Squares of spin sums for a Heisenberg magnet on a bow tie

Site i has spin sᵢ and spin vector Sᵢ (ħ = 1). Enclose the lowest eigenvalue E₀ of
  (a) H = 2S₁·S₂ + S₁·S₃ + S₂·S₃ + S₃·S₄ + S₃·S₅ + 2S₄·S₅, with all spins 7/2
  (b) H = 2S₁·S₂ + 3S₁·S₃ + 3S₂·S₃ + 3S₃·S₄ + 3S₃·S₅ + 2S₄·S₅, with all spins 7/2

Bounds are rounded outwards (lower ones down, upper ones up). Percentages come from the rounded numbers as printed, and those for product states are rounded up.

(a) Each Sᵢ² is a number, so any diagonal may be added to the matrix of couplings. The diagonal (2, 2, 1, 2, 2) makes it positive semidefinite:
  2H + 2S₁² + 2S₂² + S₃² + 2S₄² + 2S₅² = (1/2)(2S₁ + 2S₂ + S₃)² + (1/2)(S₃ + 2S₄ + 2S₅)².
So E₀ ≥ −[2·(63/4) + 2·(63/4) + 63/4 + 2·(63/4) + 2·(63/4)]/2 = −567/8 = −70.875. Not every square can vanish:
  (2S₁ + 2S₂ + S₃)² ≥ 15/4. With A = S₁ + S₂ and B = S₃ it equals 2(A + B)² + 2A² − B², which is least when A + B, A and B have the spins 3/2, 2 and 7/2.
  (S₃ + 2S₄ + 2S₅)² ≥ 15/4. With A = S₃ and B = S₄ + S₅ it equals 2(A + B)² − A² + 2B², which is least when the spins are 3/2, 7/2 and 2.
This adds [(1/2)·(15/4) + (1/2)·(15/4)]/2, and E₀ ≥ −69.

For an upper bound, take coherent spins in a plane, with sites 1 to 5 at 0°, 150°, 270°, 180°, 30°. Each bond gives its coupling times sᵢsⱼ times a cosine. Leaving out any zeros, ⟨H⟩ = (49/2)·(−√3/2) + (49/4)·(−1/2) + (49/4)·(−1/2) + (49/2)·(−√3/2) = −49/4 − 49√3/2 ≤ −54.6852. For classical vectors of lengths sᵢ the same identity gives H ≥ −441/8, so no product state is more than 0.9% deeper.

To do better, take the state with
  the singlets S₁·S₂ = S₄·S₅ = −63/4
  S₃ᶻ = 7/2
A bond between separate factors of the state gives ⟨Sᵢᶻ⟩⟨Sⱼᶻ⟩. This gives ⟨H⟩ = 2·(−63/4) + 2·(−63/4) = −63.

Hence −69 ≤ E₀ ≤ −63, a gap of 9.5% of the trial energy's depth below the spectrum's mean (at 0). Numerically (uncertified) E₀ ≈ −68.5000, so the upper bound has 92% of the slack.

(b) The diagonal (2, 2, 9, 2, 2) makes the couplings positive semidefinite:
  2H + 2S₁² + 2S₂² + 9S₃² + 2S₄² + 2S₅² = (1/2)(2S₁ + 2S₂ + 3S₃)² + (1/2)(3S₃ + 2S₄ + 2S₅)².
So E₀ ≥ −[2·(63/4) + 2·(63/4) + 9·(63/4) + 2·(63/4) + 2·(63/4)]/2 = −1071/8 = −133.875. Also
  (2S₁ + 2S₂ + 3S₃)² ≥ 39/4. With A = S₁ + S₂ and B = S₃ it equals 6(A + B)² − 2A² + 3B², which is least when the spins are 3/2, 5 and 7/2.
  (3S₃ + 2S₄ + 2S₅)² ≥ 39/4. With A = S₃ and B = S₄ + S₅ it equals 6(A + B)² + 3A² − 2B², which is least when the spins are 3/2, 7/2 and 5.
This adds [(1/2)·(39/4) + (1/2)·(39/4)]/2, and E₀ ≥ −129.

For an upper bound, take coherent spins in a plane, with sites 1 to 5 at 0°, 300°, 150°, 300°, 0°. Then ⟨H⟩ = (49/2)·(1/2) + (147/4)·(−√3/2) + (147/4)·(−√3/2) + (147/4)·(−√3/2) + (147/4)·(−√3/2) + (49/2)·(1/2) = 49/2 − 147√3/2 ≤ −102.8057. For classical vectors the same identity gives H ≥ −833/8, so no product state is more than 1.3% deeper.

To do better, take the state with
  S₁ + S₂ + S₄ + S₅ (spin 14) and S₃ coupled to spin 21/2 up, with scalar product −105/2 and ⟨S₁ᶻ⟩ = ⟨S₂ᶻ⟩ = ⟨S₄ᶻ⟩ = ⟨S₅ᶻ⟩ = 315/92, ⟨S₃ᶻ⟩ = −147/46
In a group of sites at its largest spin p, Sᵢ acts as sᵢ/p times the group's spin, and an inner bond gives sᵢsⱼ. The moments follow from a rule: if spins p and q are coupled to total spin S with Sᶻ = S, the first has the mean z component [S(S+1) + p(p+1) − q(q+1)]/(2S + 2). This gives ⟨H⟩ = 2·(49/4) + 3·(−105/8) + 3·(−105/8) + 3·(−105/8) + 3·(−105/8) + 2·(49/4) = −217/2 = −108.5.

Hence −129 ≤ E₀ ≤ −108.5, a gap of 19% of the trial energy's depth below the spectrum's mean (at 0). Numerically E₀ ≈ −118.5000, so the lower bound has 51% of the slack.